The transverse-field Ising model on a cuboctahedron with capped triangles, at Γ = 2

With Pauli matrices on 20 sites, H = C − Γ Σ Xᵢ and C = Σ J ZᵢZⱼ over 48 bonds:
J = 2 on 2–4, 2–19, 6–8, 8–20, 10–11, 11–13, 14–17, 15–17
J = 1 on 1–2, 2–3, 5–11, 7–8, 8–9, 11–12, 16–17, 17–18
J = −1 on the path 3–4–…–7, the path 12–13–…–16, 1–13, 1–14, 2–13, 2–14, 3–19, 4–6, 4–11, 4–19, 6–11, 6–20, 7–20, 8–10, 8–15, 9–10, 9–15, 10–12, 10–13, 10–15, 14–16, 17–19, 17–20, 18–19, 18–20, 19–20
Bound the lowest energy E₀.

Bounds are rounded outwards (lower ones down, upper ones up), and the values g(b) are rounded down before they are summed. Errors come from the printed bounds.

C is least, −48, in 2 configurations, such as {1,2,8,9,10,12…16} down, which frustrates 1–2, 5–11, 8–9, 17–18. So −48 − 20×2 = −88 ≤ E₀ ≤ −48. Give each site half of its bonds' energy, of size at most ½Σ|J|. Xᵢ anticommutes with that, so E₀ ≥ −8×√(2² + 1.5²) − 8×√(2² + 3.5²) − 4×√(2² + 4²) ≥ −70.138.

No off-diagonal element is positive, so E₀ ≥ min Hψ/ψ over configurations, for any ψ > 0 (Barta). Take ψ = r^(C/2) with r = 0.803. If flipping site i raises C by 2bᵢ, then Hψ/ψ = Σ g(bᵢ) with g(b) = −b/2 − 2×0.803ᵇ, which is at least −4.346 at b = 8, −3.931 at 7, −3.537 at 6, −3.168 at 5, −2.832 at 4, −2.536 at 3, −2.29 at 2, −2.106 at 1, −2 at 0, −1.991 at −1, −2.102 at −2, −2.363 at −3, −2.811 at −4, −3.491 at −5, −4.46 at −6, −5.791 at −7, −7.57 at −8. The worst configuration at 8 of the 41 values of C:
C | configurations | down spins of the worst | Hψ/ψ
−48 | 2 | {1,2,8,9,10,12…16} | 8g(7) + 4g(6) + 4g(3) + 4g(1) ≥ −64.164
−46 | 8 | {1,2,8,10,12…16} | g(8) + 6g(7) + 3g(6) + 2g(5) + 4g(3) + 3g(1) + g(−1) ≥ −63.332
−44 | 12 | {2,8,10,12…16} | 2g(8) + 4g(7) + 2g(6) + 4g(5) + 4g(3) + 2g(1) + 2g(−1) ≥ −62.5
−22 | 4808 | {1,2,5,10,12,13,14,15} | g(8) + 2g(7) + g(6) + 2g(5) + g(4) + 4g(3) + 5g(1) + g(−1) + 2g(−3) + g(−8) ≥ −59.874
−8 | 55,594 | {2,5,10…16,18} | 2g(8) + 2g(5) + 4g(3) + 4g(1) + 4g(−1) + 2g(−3) + 2g(−8) ≥ −61.426
6 | 89,128 | {5,10…16} | g(6) + 5g(3) + 4g(1) + 4g(−1) + 3g(−3) + 3g(−8) ≥ −62.404
24 | 370 | {5,10…18} | 4g(1) + 8g(−1) + 4g(−3) + 4g(−8) ≥ −64.084
32 | 2 | {3,5,7,10,11,13,14,15,17,18} | 4g(−1) + 12g(−3) + 4g(−6) ≥ −54.16
The other 33 values of C give at least −62.444, so Barta's bound is E₀ ≥ −64.164.

The eigenvector certifies −59.28175 ≤ E₀ ≤ −59.28174. It has mean X ≈ 0.49, and weight ≈ 0.13 on the 2 minima of C. Optimized Barta and Rayleigh bounds, with sizes counted after symmetry, and errors from that upper end relative to the 11.28174 that it gains below −48:
  log ψ ∝ C (1 parameter, 1 s): −64.147 (43%) and −57.586 (15%)
  a weight per bond (8 parameters, 2 s): −60.771 (13%) and −58.371 (8.1%)
  + ZᵢZⱼ at distance 2 (22 parameters, 4 s): −60.344 (9.4%) and −59.063 (1.9%)
  + all ZᵢZⱼ (33 parameters, 3 s): −60.084 (7.1%) and −59.101 (1.6%)
  + any function of each bᵢ (46 parameters, 14 s): −59.502 (2.0%) and −59.232 (0.44%)
Minimizing ⟨H⟩ subject only to ⟨O†O⟩ ≥ 0 needs no enumeration. It gives −60.098 (7.2%; 103 moments) with O spanned by 1 and single Paulis and −60.098 (7.2%; 351 moments, 0.2 s) with bond ZZ too.

The two simple lower bounds at other fields, each retuned, with wC shared out among the sites and the rest bounded by C's minimum:
Γ | w | anticommutation ≥ | r | Barta ≥ | E₀ ≤
0.25 | 0.15 | −50.75 | 0.595 | −48.91 | −48.22
1 | 0.6 | −58.98 | 0.7235 | −53.82 | −51.24
3 | 1 | −83.72 | 0.8504 | −77.85 | −70.91
10 | 1 | −208.74 | 0.9497 | −205.37 | −201.96